The anatomy of a DQG certificate for vinylsilylene (H₂CCHSiH), (8e, 8o)

The model geometry is planar Cs, with these bond lengths in Å: Si–C1 1.89; C1–C2 1.35; Si–H1 1.53; C1–H2 1.09; C2–H3 1.09; C2–H4 1.09. Angles: Si–C1–C2 118°, H2–C1–C2 118°, H3–C2–C1 121°, H4–C2–C1 123°, H1–Si–C1 96°. Dihedrals: Si–C1–C2–H3 0°, H1–Si–C1–C2 180°. H is the Coulomb Hamiltonian of 8 electrons in the 8 natural orbitals of a ¹A′ CASSCF/cc-pVDZ solution, with 11 inner orbitals (10 a′, 1 a″) kept full. This finite model is defined by its integrals in double precision, and its lower bounds say nothing about the continuum.

Orbitals (Cs labels; main atomic weights):
1 (a′): σ(C1–C2); C1 2p 35%, C2 2p 32%, C2 2s 10%
2 (a′): σ(Si–H1); H1 1s 50%, Si 3p 25%
3 (a″): π(C1–C2); C1 2p 49%, C2 2p 46%
4 (a′): on Si; Si 3s 53%, Si 3p 44%
5 (a″): mixed π; Si 3p 62%, C2 2p 23%
6 (a″): π*(Si–C1, C1–C2); C1 2p 43%, C2 2p 30%
7 (a′): σ*(Si–H1); Si 3p 41%, H1 1s 39%
8 (a′): σ*(C1–C2); C1 2p 28%, C2 2p 23%, C2 2s 21%

The determinant Φ with occupations |22220000⟩ lies at −366.9146 hartree. E is H's lowest singlet eigenvalue, in millihartree (mEh) from there, and −E will be called the correlation energy. Which spin and symmetry blocks of the D, Q and G conditions carry the lower bound, and which squares hold its slack?

Energy bounds are rounded outwards (lower ones down, upper ones up). The gaps and percentages that follow come from the printed numbers, except the channels' shares in Φ and Ψ, which are rounded to add up to 100%.

⟨H⟩ is linear in the one- and two-electron density matrices (the moments), so its minimum under conditions that every state obeys is a lower bound, here certified in interval arithmetic. The minimizing moments are called the optimum. With annihilators a, occupations n = a†a and their total N, ⟨B†B⟩ ≥ 0 for any linear combination B of monomials aa (D), a†a† (Q) or a†a (G). For aaa (T1) or a†aa (T2), the three-electron terms cancel in ⟨B†B + BB†⟩ ≥ 0. T2′ is ⟨B†B + CC†⟩ ≥ 0, where C is of type a†aa and B adds single annihilators to it. The moments are spin-invariant, and obey the sum rules ⟨X(N − 8)⟩ = ⟨XS_z⟩ = 0 for X = 1 or a†a. So the 8 electrons form 10 singlet and 18 triplet pairs, as do the 8 holes. The singlet operators are P(p,q) = (a_p↑a_q↓ + a_q↑a_p↓)/√2, P(p,p) = a_p↑a_p↓ and C(p,q) = (a†_p↑a_q↑ + a†_p↓a_q↓)/√2, and the triplets are represented by R(p,q) = a_p↑a_q↑ and M(p,q) = a†_p↑a_q↓. Each condition thus splits into a singlet and a triplet channel, which are matrices with a row for each operator.

Full CI (900 ¹A′ functions) gives a state Ψ with the leading weights |22220000⟩ 0.909, |22202000⟩ 0.020, |22201100⟩ 0.014, |22021100⟩ 0.012, |22020200⟩ 0.011, |20220020⟩ 0.0062 and occupations 1.983, 1.980, 1.929, 1.920, 0.085, 0.064, 0.022, 0.017. Ψ proves E ≤ −86.9899 and is numerically exact, so a lower bound's gap to that is its own slack. DQG gives E ≥ −91.83 in 0.2 s, a gap of 4.8401 mEh, or 5.6% of the correlation energy.

The multipliers found write H − L = Σ w B†B, with L the bound and w ≥ 0 in mEh, up to the sum rules and the spin average. So in Φ the squares add up to −L = 91.83 mEh. These are the largest, with the leading terms of each normalized B (all such details are uncertified).
block | terms of B that annihilate Φ | its other terms | w | ⟨B†B⟩ in Φ | product
G singlet A′ | 0.56 C(1,8) − 0.28 C(8,8) + 0.25 C(7,7) + … | −0.24 C(1,1) + 0.22 C(2,2) + 0.19 C(4,4) − 0.17 C(3,3) + 0.09 C(6,3) + … | 1277 | 0.016 | 20.4
G singlet A′ | 0.64 C(1,8) + 0.28 C(8,8) − 0.23 C(7,7) + … | 0.23 C(1,1) − 0.20 C(2,2) − 0.19 C(4,4) + 0.16 C(3,3) + 0.08 C(6,3) + … | 1131 | 0.013 | 14.7
Q singlet A′ | 0.84 P†(4,4) − 0.35 P†(2,4) − 0.31 P†(2,7) + … | 0.13 P†(5,5) − 0.12 P†(5,6) + 0.06 P†(6,6) + … | 291 | 0.033 | 9.60
D singlet A′ | 0.91 P(7,7) + 0.31 P(7,8) + 0.23 P(2,7) + … | 0.09 P(2,2) + 0.04 P(4,4) + 0.04 P(1,2) + 0.03 P(2,4) + … | 708 | 0.012 | 8.50
That is 58% of the sum.

In Ψ they add up to the gap, and the bound would be exact if every B annihilated Ψ. These are the largest there.
block | terms of B that annihilate Φ | its other terms | w | ⟨B†B⟩ in Ψ | product
G singlet A′ | 0.79 C(3,6) + 0.48 C(3,5) − 0.31 C(1,8) + … | 0.10 C(6,3) + 0.08 C(5,3) + 0.05 C(8,1) − 0.05 C(4,4) + 0.03 C(3,3) + … | 305 | 0.0012 | 0.366
D triplet A′ | 0.86 R(1,8) − 0.33 R(2,8) + 0.29 R(3,6) + … | none above 0.01 | 914 | 0.00039 | 0.356
G singlet A′ | 0.64 C(1,8) + 0.28 C(8,8) − 0.23 C(7,7) + … | 0.23 C(1,1) − 0.20 C(2,2) − 0.19 C(4,4) + 0.16 C(3,3) + 0.08 C(6,3) + … | 1131 | 0.00031 | 0.351
G singlet A′ | 0.56 C(1,8) − 0.28 C(8,8) + 0.25 C(7,7) + … | −0.24 C(1,1) + 0.22 C(2,2) + 0.19 C(4,4) − 0.17 C(3,3) + 0.09 C(6,3) + … | 1277 | 0.00026 | 0.332
That is 29% of the sum.

Each channel's share of those two sums, over all its squares before rounding, and the bound without it:
channel | rows | in Φ | in Ψ | E ≥ without it | factor on the gap
D singlet | 36 | 21% | 11% | −95.30 | ×1.72
D triplet | 28 | < 1% | 8% | −92.51 | ×1.14
Q singlet | 36 | 17% | 10% | −94.12 | ×1.47
Q triplet | 28 | < 1% | 2% | −91.90 | ×1.01
G singlet | 64 | 50% | 51% | −676 | ×122
G triplet | 64 | 12% | 18% | −99.72 | ×2.63

Without the G singlet, the optimum violates G, for example on orbitals 5 [mixed π] and 6 [π*(Si–C1, C1–C2)]. Take B₁ = a†₅↑a₆↑ and B₂ = a†₅↓a₆↓.
rounded mean of | Ψ | optimum
B₁†B₁ = (1−n₅↑)n₆↑ = n₆↑ − n₅↑n₆↑ | 0.031 | −0.006
B₂†B₂ = (1−n₅↓)n₆↓ = n₆↓ − n₅↓n₆↓ | 0.031 | −0.006
B₁†B₂ = a†₆↑a₅↑a†₅↓a₆↓ = −a†₅↓a†₆↑a₆↓a₅↑ | 0.014 | −0.197
The last column's −0.006 for B₁ is already impossible, and the cross term makes it worse. For B = B₁ + B₂, ⟨B†B⟩ = −0.006 − 0.006 − 2×0.197 = −0.406, against 0.090 in Ψ.

Without the G triplet, the optimum violates G, for example on orbital 7 [σ*(Si–H1)]. For B = a†₇↑a₇↓, B†B = (1−n₇↑)n₇↓ = n₇↓ − n₇↑n₇↓ has the mean 0.001 in Ψ, but −0.006 in that optimum.

Without the D singlet, the optimum violates D, for example on orbitals 4 [on Si], 5 [mixed π] and 7 [σ*(Si–H1)]. Take B₁ = a₄↓a₄↑, B₂ = a₅↓a₅↑ and B₃ = a₇↓a₇↑.
rounded mean of | Ψ | optimum
B₁†B₁ = n₄↑n₄↓ | 0.959 | 0.950
B₂†B₂ = n₅↑n₅↓ | 0.027 | 0.045
B₃†B₃ = n₇↑n₇↓ | 0.010 | 0.011
B₁†B₂ = a†₄↑a†₄↓a₅↓a₅↑ | −0.142 | −0.143
B₁†B₃ = a†₄↑a†₄↓a₇↓a₇↑ | −0.022 | −0.065
B₂†B₃ = a†₅↑a†₅↓a₇↓a₇↑ | 0.003 | −0.010
For B = B₁ + 3B₂ + 5B₃, the last column gives ⟨B†B⟩ = 0.950 + 9×0.045 + 25×0.011 − 6×0.143 − 10×0.065 − 30×0.010 = −0.178, against 0.470 in Ψ.

Without the Q singlet, the optimum violates Q, for example on orbitals 1 [σ(C1–C2)], 4 [on Si] and 5 [mixed π]. Take B₁ = a†₅↑a†₅↓, B₂ = a†₄↑a†₄↓ and B₃ = a†₁↑a†₁↓.
rounded mean of | Ψ | optimum
B₁†B₁ = (1−n₅↑)(1−n₅↓) = 1 − n₅↑ − n₅↓ + n₅↑n₅↓ | 0.9423 | 0.9424
B₂†B₂ = (1−n₄↑)(1−n₄↓) = 1 − n₄↑ − n₄↓ + n₄↑n₄↓ | 0.0392 | 0.0380
B₃†B₃ = (1−n₁↑)(1−n₁↓) = 1 − n₁↑ − n₁↓ + n₁↑n₁↓ | 0.0030 | 0.0047
B₁†B₂ = a₅↓a₅↑a†₄↑a†₄↓ = a†₄↑a†₄↓a₅↓a₅↑ | −0.1422 | −0.1427
B₁†B₃ = a₅↓a₅↑a†₁↑a†₁↓ = a†₁↑a†₁↓a₅↓a₅↑ | −0.0037 | −0.0217
B₂†B₃ = a₄↓a₄↑a†₁↑a†₁↓ = a†₁↑a†₁↓a₄↓a₄↑ | 0.0004 | −0.0074
For B = B₁ + 4B₂ + 7B₃, the last column gives ⟨B†B⟩ = 0.9424 + 16×0.0380 + 49×0.0047 − 8×0.1427 − 14×0.0217 − 56×0.0074 = −0.0791, against 0.5495 in Ψ.

Without the D triplet, the optimum violates D, for example on orbitals 1 [σ(C1–C2)], 2 [σ(Si–H1)] and 8 [σ*(C1–C2)]. Take B₁ = a₈↑a₂↑ and B₂ = a₈↑a₁↑.
rounded mean of | Ψ | optimum
B₁†B₁ = n₂↑n₈↑ | 0.0069 | 0.0027
B₂†B₂ = n₁↑n₈↑ | 0.0021 | 0.0002
B₁†B₂ = n₈↑a†₂↑a₁↑ | 0.0023 | 0.0015
In the last column the cross term's size exceeds the Cauchy–Schwarz limit √(0.0027×0.0002) = 0.0007. For B = B₁ − 2B₂, ⟨B†B⟩ = 0.0027 + 4×0.0002 − 4×0.0015 = −0.0025, against 0.0061 in Ψ.

Dropping a single symmetry block of G gives these lower bounds, and factors on the gap.
symmetry | rows | singlet | triplet
A′ | 34 | −675 (×121) | −99.28 (×2.54)
A″ | 30 | −96.46 (×1.96) | −91.94 (×1.02)

Adding three-index channels to DQG, one at a time:
added | rows | E ≥ | gap closed | seconds
T1 doublet | 168 | −88.233 | 74% | 0.5
T1 quartet | 56 | −91.01 | 17% | 0.3
T2′ doublet | 520 | −87.0681 | 98% | 3.1
T2′ quartet | 224 | −88.286 | 73% | 0.5
all four | 968 | −87.0634 | 98% | 4.0